Confining the equilibrium size of ¹A₁ in two electrons on charges 3/2, 1/3, 1/3 and 1/3 (regular tetrahedron)

Two electrons move in the continuum around fixed point charges: X(1), X(2), X(3) and X(4) form a regular tetrahedron of edge R. In atomic units Ĥ = h₁ + h₂ + 1/r₁₂ + C/R, with h = −∇²/2 − (3/2)/r_X(1) − (1/3)/r_X(2) − (1/3)/r_X(3) − (1/3)/r_X(4). Here C/R is the centres' exact repulsion, so C is 3·(1/9)/1 + 3·(1/2)/1 ≈ 1.833. The point group is C3v, with X(1) at (0, 0, 0.33)R, X(2) at (0.58, 0, −0.49)R, X(3) at (−0.29, 0.50, −0.49)R and X(4) at (−0.29, −0.50, −0.49)R. E(R) is the lowest level in ¹A₁ (totally symmetric). Where is its minimum, with the shape held fixed?

Bounds are rounded outwards (lower ones down, upper ones up), C is rounded down in the bound for small R, and each chord's constant term comes from its rounded slope. Gaps and the percentage come from the printed numbers, and the gaps are rounded up.

At each size, h is replaced by certified lower bounds on its levels, and 1/r₁₂ by the smaller (Q r₁₂ Q)⁻¹ on a set Q of orbital pairs. That is Bazley's lower bound on E, and it also gives a ρ below the next level. A normalized ψ of K correlated Gaussians gives the upper bound λ, with residual r = (Ĥ − λ)ψ. For a shift c that makes Ĥ + c positive, (Ĥ − E)(Ĥ − ρ)/(Ĥ + c) ≥ 0. This weighted form of Temple's inequality puts E within the gap μ(ρ + c)/(ρ − λ) of λ, for a certified μ ≥ ⟨r|(Ĥ + c)⁻¹|r⟩, rounded up far enough to cover the rounding of λ. An uncertified scan with a small basis locates the well and guides the choice of sizes. At R = 1.94, where ρ = −1.032 and c = 5.855:

K | λ | weighted gap
8 | −1.5586 | 0.00927·4.823/0.5266 ≤ 0.0850
16 | −1.5623 | 0.00164·4.823/0.5303 ≤ 0.0150
32 | −1.56290 | 0.000198·4.823/0.53090 ≤ 0.00180
64 | −1.562972 | 1.73×10⁻⁵·4.823/0.530972 ≤ 0.000158
128 | −1.5629788 | 1.68×10⁻⁶·4.823/0.5309788 ≤ 0.0000153

The well's lowest upper bound is U = −1.5629788, at R = 1.94. Other sizes, each with its own c, can do with fewer Gaussians where they lie well above that:

R | Bazley | ρ | K | λ | weighted gap | best lower bound L | seconds
0.45 | −0.0212 | 1.171 | 8 | 0.0311 | 0.0131·6.897/1.1399 ≤ 0.0793 | −0.0212 | 13
1 | −1.4146 | −0.540 | 16 | −1.3811 | 0.00179·5.427/0.8411 ≤ 0.0116 | −1.3927 | 15
1.45 | −1.5655 | −0.869 | 32 | −1.53820 | 0.000218·4.867/0.66920 ≤ 0.00159 | −1.53979 | 21
1.69 | −1.5891 | −0.963 | 64 | −1.558290 | 1.80×10⁻⁵·4.953/0.595290 ≤ 0.000150 | −1.558440 | 37
1.81 | −1.5920 | −1.000 | 128 | −1.5619065 | 1.86×10⁻⁶·4.788/0.5619065 ≤ 0.0000159 | −1.5619224 | 99
1.87 | −1.5929 | −1.015 | 128 | −1.5627016 | 2.28×10⁻⁶·4.805/0.5477016 ≤ 0.0000201 | −1.5627217 | 98
1.9 | −1.5930 | −1.024 | 128 | −1.5628982 | 1.94×10⁻⁶·4.812/0.5388982 ≤ 0.0000174 | −1.5629156 | 99
1.915 | −1.5930 | −1.027 | 128 | −1.5629515 | 2.01×10⁻⁶·4.816/0.5359515 ≤ 0.0000181 | −1.5629696 | 96
1.94 | −1.5928 | −1.032 | 128 | −1.5629788 | 1.68×10⁻⁶·4.823/0.5309788 ≤ 0.0000153 | −1.5629941 | 100
1.96 | −1.5928 | −1.038 | 128 | −1.5629484 | 1.85×10⁻⁶·4.827/0.5249484 ≤ 0.0000171 | −1.5629655 | 98
1.977 | −1.5929 | −1.042 | 128 | −1.5628887 | 1.58×10⁻⁶·4.831/0.5208887 ≤ 0.0000147 | −1.5629034 | 99
2.015 | −1.5925 | −1.051 | 128 | −1.5626508 | 1.97×10⁻⁶·4.84/0.5116508 ≤ 0.0000187 | −1.5626695 | 97
2.09 | −1.5962 | −1.067 | 128 | −1.5618156 | 1.98×10⁻⁶·4.856/0.4948156 ≤ 0.0000195 | −1.5618351 | 96
2.25 | −1.5963 | −1.101 | 64 | −1.558831 | 1.62×10⁻⁵·4.685/0.457831 ≤ 0.000166 | −1.558997 | 35
2.55 | −1.5884 | −1.146 | 64 | −1.550945 | 1.61×10⁻⁵·4.736/0.404945 ≤ 0.000189 | −1.551134 | 35
3.1 | −1.5738 | −1.198 | 32 | −1.53527 | 0.000172·4.811/0.33727 ≤ 0.00246 | −1.53773 | 19
4.1 | −1.5552 | −1.243 | 32 | −1.51402 | 0.000130·4.91/0.27102 ≤ 0.00236 | −1.51638 | 17
5.8 | −1.5410 | −1.257 | 32 | −1.49625 | 6.92×10⁻⁵·5.027/0.23925 ≤ 0.00146 | −1.49771 | 18
8.5 | −1.5153 | −1.246 | 32 | −1.485332 | 3.66×10⁻⁵·5.139/0.239332 ≤ 0.000786 | −1.486118 | 20

Scaling lengths by R turns R²Ĥ into a kinetic energy plus R times a fixed potential, so R²E is concave and lies above its chords. Between sizes a and b, R²(E − U) is therefore at least its own chord less |U|(R − a)(b − R). Give each size with L > U the reach w = R√((L − U)/|U|), rounded down. By Cauchy–Schwarz, E stays above U between two sizes whose reaches add up to more than the step between them:

R | L − U | w | w + next w, against the step
0.45 | 1.5417788 | 0.446 | 0.776 > 0.55
1 | 0.1702788 | 0.33 | 0.506 > 0.45
1.45 | 0.0231888 | 0.176 | 0.267 > 0.24
1.69 | 0.0045388 | 0.091 | 0.138 > 0.12
1.81 | 0.0010564 | 0.047 | 0.0709 > 0.06
1.87 | 0.0002571 | 0.0239 | 0.0359 > 0.03
1.9 | 0.0000632 | 0.012 | 0.01664 > 0.015
1.915 | 0.0000092 | 0.00464 | —
1.94 | −0.0000153 | no reach | —
1.96 | 0.0000133 | 0.00571 | 0.01941 > 0.017
1.977 | 0.0000754 | 0.0137 | 0.042 > 0.038
2.015 | 0.0003093 | 0.0283 | 0.0848 > 0.075
2.09 | 0.0011437 | 0.0565 | 0.1695 > 0.16
2.25 | 0.0039818 | 0.113 | 0.334 > 0.3
2.55 | 0.0118448 | 0.221 | 0.615 > 0.55
3.1 | 0.0252488 | 0.394 | 1.101 > 1
4.1 | 0.0465988 | 0.707 | 1.887 > 1.7
5.8 | 0.0652688 | 1.18 | 3.06 > 2.7
8.5 | 0.0768608 | 1.88 | —

For small R, uniting the centres and dropping the electrons' repulsion (1s², charge 5/2) gives E ≥ −6.25 + 1.8333/R, which is at least −0.14 up to R = 0.3. Its reach there is 0.286, and 0.732 > 0.15 joins it to R = 0.45. Over R ≤ 8.5, then, E is lowest between R = 1.915 and 1.96 (±1.2%), which proves a local minimum. The chords there, rounded down to R²E ≥ 5.8136516 − 6.0289362R and 5.9324715 − 6.0901836R, keep E above −1.563049 and −1.563023, so that minimum is in [−1.563049, −1.5629788]. Reaching R = 8.5 from there costs at least 0.0768608. Bazley's bounds alone first exceed U at R = 1 and 4.1, going outwards.